Five protons and seven neutrons in the 0h11/2 shell with a delta force: bounds on the lowest T = 1 level

Five protons and seven neutrons occupy one j = 11/2 orbit, a finite basis of 24 states. In MeV,
H = −2 n₀ − 1.53 n₁ − 0.49 n₂ − 0.64 n₃ − 0.26 n₄ − 0.48 n₅ − 0.16 n₆ − 0.45 n₇ − 0.11 n₈ − 0.53 n₉ − 0.06 n₁₀ − 0.99 n₁₁,
where n_J counts the pairs of angular momentum J = 0, …, 11 (isospin 1 for even J, 0 for odd). The pair energies are those of an attractive contact force whose spin-triplet strength is 1.5 times its singlet strength, scaled and rounded. Bound E, the lowest of the 16,677 levels with isospin T = 1 and any total spin I.

Bounds are rounded outwards (lower ones down, upper ones up), and the certificate's collected terms down. Gaps and percentages come from the printed numbers.

⟨H⟩ depends only on the mean n_J ≥ 0, so minimizing it under any conditions that every state obeys bounds E from below. There are 12·11/2 = 66 pairs, so E ≥ 66·(−2) = −132. Written as a sum over pairs, T² fixes Y = n₀ + n₂ + n₄ + n₆ + n₈ + n₁₀ at T(T + 1)/2 + 3·12·10/8 = 46. These sum rules give −122.60, at n₀ = 46 and n₁ = 20.

The square of the rank-k multipole operator (k = 1, …, 11) can't be negative. Recoupled into pairs, it is G_k = 12 + 2 Σ R_k(J) n_J ≥ 0, with R_k(J) = −12(−1)^J{11/2 11/2 J; 11/2 11/2 k} (a 6j symbol). The isovector one (k ≥ 1) is G′_k = 36 + 2 (Σ_(J even) − 3 Σ_(J odd)) R_k(J) n_J ≥ 0. The SO(5) quasi-spin Casimir gives n₀ = [(12 − v)(18 − v)/4 + t(t + 1) − 2]/12 at seniority v and reduced isospin t. State counting allows (v, t) = (2, 1), (2, 0), (4, 2), (4, 1) and (6, 3), with n₀ = 10/3, 19/6, 8/3, 7/3 and 7/3, and seven more, down to 1/6, so 1/6 ≤ n₀ ≤ 10/3.

Of these 24 inequalities the minimum violates ten. Each step imposes the violated one that raises the bound most. Only the closest runners-up are named, and bounds come from the unrounded minima.
1. Imposing n₀ ≤ 10/3 gives E ≥ −58.18, at n₀ = 10/3, n₁ = 20 and n₂ = 128/3. In its place, G′₁₁ (which was −158) would give −58.97, G₅ (which was −103) would give −64.96 and G₃ (which was −113) would give −70.38.
2. G′₁₁ = 36 − (1352078 n₀ + 3432198 n₁ + 817190 n₂ + 1470942 n₃ + 245157 n₄ + 302841 n₅ + 33649 n₆ + 26565 n₇ + 1771 n₈ + 759 n₉ + 23 n₁₀ + 3 n₁₁)/676039 is −124 there. Imposing G′₁₁ ≥ 0 gives E ≥ −41.33, at n₀ = 10/3, n₂ ≈ 16.38, n₄ ≈ 26.29 and n₁₁ = 20. In its place, G₁ (which was −112) would give −41.66, G₃ (which was −73) would give −46.04 and G₅ (which was −17) would give −52.99.
3. G′₁ = 36 − (286 n₀ − 834 n₁ + 262 n₂ − 714 n₃ + 206 n₄ − 498 n₅ + 118 n₆ − 186 n₇ − 2 n₈ + 222 n₉ − 154 n₁₀ + 726 n₁₁)/143 is −140 there. Imposing G′₁ ≥ 0 gives E ≥ −34.16, at n₀ = 10/3, n₁ ≈ 4.19, n₂ ≈ 6.68, n₁₀ ≈ 35.99 and n₁₁ ≈ 15.81. In its place, G₁₁ (which was −24) would give −38.16.
4. G′₂ = 36 + (10010 n₀ − 27510 n₁ + 7562 n₂ − 15990 n₃ + 2690 n₄ + 210 n₅ − 2590 n₆ + 13314 n₇ − 5110 n₈ + 12090 n₉ − 550 n₁₀ − 18150 n₁₁)/5005 is −31.6 there. Imposing G′₂ ≥ 0 gives E ≥ −33.49, at n₀ = 10/3, n₁ ≈ 2.22, n₂ ≈ 13.19, n₅ ≈ 4.72, n₁₀ ≈ 29.47 and n₁₁ ≈ 13.06. In its place, G₃ (which was −28) would give −33.91.
5. G′₃ = 36 − (6006 n₀ − 14994 n₁ + 3198 n₂ − 3018 n₃ − 1058 n₄ + 7350 n₅ − 2730 n₆ + 5166 n₇ + 294 n₈ − 7074 n₉ + 2574 n₁₀ + 6534 n₁₁)/3003 is −38.9 there. Imposing G′₃ ≥ 0 gives E ≥ −32.95, at n₀ = 10/3, n₁ ≈ 4.09, n₂ ≈ 2.03, n₄ ≈ 16.37, n₇ ≈ 4.50, n₁₀ ≈ 24.27 and n₁₁ ≈ 11.40. In its place, G₃ (which was −24) would give −32.96.
6. G′₄ = 36 + (6006 n₀ − 12978 n₁ + 1614 n₂ + 3174 n₃ − 2593 n₄ + 7035 n₅ − 525 n₆ − 4977 n₇ + 2373 n₈ − 999 n₉ − 2871 n₁₀ − 3267 n₁₁)/3003 is −31.1 there. Imposing G′₄ ≥ 0 gives E ≥ −32.82, at n₀ = 10/3, n₁ ≈ 3.33, n₂ ≈ 8.65, n₅ ≈ 2.28, n₆ ≈ 15.56, n₇ ≈ 3.93, n₁₀ ≈ 18.46 and n₁₁ ≈ 10.45. In its place, G₃ (which was −7.8) would give −32.86.
7. G₅ = 12 − (14586 n₀ + 8466 n₁ − 102 n₂ − 5950 n₃ − 5695 n₄ − 307 n₅ + 4953 n₆ + 4269 n₇ − 2445 n₈ − 5625 n₉ + 4851 n₁₀ − 1089 n₁₁)/7293 is −21.9 there. Imposing G₅ ≥ 0 gives E ≥ −32.79, at n₀ = 10/3, n₁ ≈ 3.19, n₂ ≈ 3.75, n₄ ≈ 15.97, n₅ ≈ 5.56, n₆ ≈ 5.90, n₇ ≈ 0.974, n₁₀ ≈ 17.05 and n₁₁ ≈ 10.28.
8. G₇ = 12 − (461890 n₀ + 100130 n₁ − 204782 n₂ − 132430 n₃ + 127585 n₄ + 135185 n₅ − 114855 n₆ − 107031 n₇ + 182055 n₈ − 102985 n₉ + 27775 n₁₀ − 3025 n₁₁)/230945 is −3.33 there. Imposing G₇ ≥ 0 gives E ≥ −32.61, at n₀ = 10/3, n₁ ≈ 2.64, n₂ ≈ 6.34, n₄ ≈ 11.44, n₅ ≈ 8.04, n₆ ≈ 10.60, n₈ ≈ 3.68, n₁₀ ≈ 10.61 and n₁₁ ≈ 9.33. In its place, G₄ (which was −5.9) would give −32.75.
9. G₁ = 12 − (286 n₀ + 278 n₁ + 262 n₂ + 238 n₃ + 206 n₄ + 166 n₅ + 118 n₆ + 62 n₇ − 2 n₈ − 74 n₉ − 154 n₁₀ − 242 n₁₁)/143 is −18.7 there. Imposing G₁ ≥ 0 gives E ≥ −32.55, at n₀ = 10/3, n₁ ≈ 2.714, n₂ ≈ 5.088, n₃ ≈ 1.065, n₄ ≈ 13.288, n₅ ≈ 4.526, n₆ ≈ 4.747, n₉ ≈ 1.266, n₁₀ ≈ 19.544 and n₁₁ ≈ 10.428. In its place, G₁₁ (which was −1.3) would give −32.57.
10. G₃ = 12 − (6006 n₀ + 4998 n₁ + 3198 n₂ + 1006 n₃ − 1058 n₄ − 2450 n₅ − 2730 n₆ − 1722 n₇ + 294 n₈ + 2358 n₉ + 2574 n₁₀ − 2178 n₁₁)/3003 is −2.45 there. Imposing G₃ ≥ 0 gives E ≥ −32.16, at n₀ = 10/3, n₁ ≈ 2.50, n₂ ≈ 4.19, n₃ ≈ 1.43, n₄ ≈ 13.98, n₅ ≈ 3.85, n₆ ≈ 5.21, n₇ ≈ 0.940, n₉ ≈ 0.803, n₁₀ ≈ 19.29 and n₁₁ ≈ 10.47. In its place, G₄ (which was −5.7) would give −32.55.
11. G₄ = 12 + (6006 n₀ + 4326 n₁ + 1614 n₂ − 1058 n₃ − 2593 n₄ − 2345 n₅ − 525 n₆ + 1659 n₇ + 2373 n₈ + 333 n₉ − 2871 n₁₀ + 1089 n₁₁)/3003 is −6.01 there. Imposing G₄ ≥ 0 gives E ≥ −32.08, at n₀ = 10/3, n₁ ≈ 2.54, n₂ ≈ 4.43, n₃ ≈ 1.55, n₄ ≈ 12.83, n₅ ≈ 2.80, n₆ ≈ 4.92, n₇ ≈ 2.29, n₈ ≈ 2.56, n₉ ≈ 0.462, n₁₀ ≈ 17.92 and n₁₁ ≈ 10.35.
Now all 24 hold, and G′₁₁ is no longer tight. For a certificate, subtract the conditions with rounded multipliers, collect terms, and give all 66 pairs the lowest coefficient:
H ≥ H − 0.7363 (10/3 − n₀) − 0.0883 G′₁ − 0.07399 G′₂ − 0.008379 G′₃ − 0.02306 G′₄ − 0.1609 G₅ − 0.1074 G₇ − 0.1802 G₁ − 0.1887 G₃ − 0.01356 G₄ − 0.6851 (Y − 46)
≥ 14.2769 − 0.7023 n₀ − 0.7023 n₁ − 0.7023 n₂ − 0.7023 n₃ − 0.7023 n₄ − 0.7023 n₅ − 0.7022 n₆ − 0.7023 n₇ − 0.7023 n₈ − 0.7023 n₉ − 0.7023 n₁₀ − 0.7023 n₁₁
≥ 14.2769 − 66·0.7023 ≥ −32.08.
Leaving out one group at a time, the linear program falls to −37.95 without the G′_k, to −32.82 without the odd-rank G_k, to −32.77 without seniority and to −32.16 without the even-rank G_k.

Trial states in this sector bound E from above. The best T = 1 vector in 28,160 determinants (7 s), with n_J ≈ 2.99, 1.30, 3.87, 1.63, 6.11, 2.39, 8.35, 3.31, 10.66, 4.41, 14.03, 6.95, gives E ≤ −27.70. The best vector's excess of 4.38 MeV over −32.08 comes from the certificate's terms (multiplier times value in the unrounded state), led by 0.07399·16.3 for G′₂ (28%), 0.0883·8.75 for G′₁ (18%), 0.1802·3.08 for G₁ (13%), 0.02306·19.5 for G′₄ (10%) and 0.1609·1.84 for G₅ (7%).

For O of the form a†a†a† (T1) or a†a†a (T2), the three-body terms of O†O + OO† ≥ 0 cancel, which leaves 61 matrix conditions on the n_J, of size ≤ 12. Step 11 violates 39, above all T2 at rank 7/2 and isospin 1/2. That one implies 5 n₀ − 2 n₁ + 12 n₂ + 11 n₃ + 8 n₄ + n₅ + 6 n₆ − 3 n₇ + 20 n₈ + 85 n₉ − 25 n₁₀ − 23 n₁₁ ≥ 0, where step 11 has −386, and this cut alone gives −31.84. With all 61, a minimum (uncertified) has n_J ≈ 3.33, 1.86, 4.52, 1.57, 6.76, 2.36, 8.17, 2.71, 9.76, 3.75, 13.46, 7.75.
conditions | E ≥ | gap | time
sum rules | −122.60 | 1722% | <1 ms
linear program | −32.08 | 79% | 3 ms
+ T1 | −31.50 | 69% | 50 ms
+ T2 | −29.70 | 36% | 0.1 s
Gaps to the upper bound are shares of the 5.51 MeV of binding below −22.19, the mean energy of all T = 1 states. So −29.70 ≤ E ≤ −27.70 MeV, with the lower bound from the T2 row, whose own certificate isn't printed.

With five protons, other numbers of neutrons and the least isospin that each allows, the two lower bounds and the upper one are:
neutrons | levels | linear program | + T1, T2 | E ≤
5 | 7,334 | −25.49 | −23.27 | −21.55
6 | 14,644 | −29.24 | −26.74 | −25.46
7 | 16,677 | −32.08 | −29.70 | −27.70
8 | 12,650 | −35.49 | −32.89 | −31.57
9 | 6,594 | −38.18 | −35.75 | −33.80
The second difference E(6) + E(8) − 2E(7) is therefore between −4.23 and 2.37 MeV. Its sign is left open.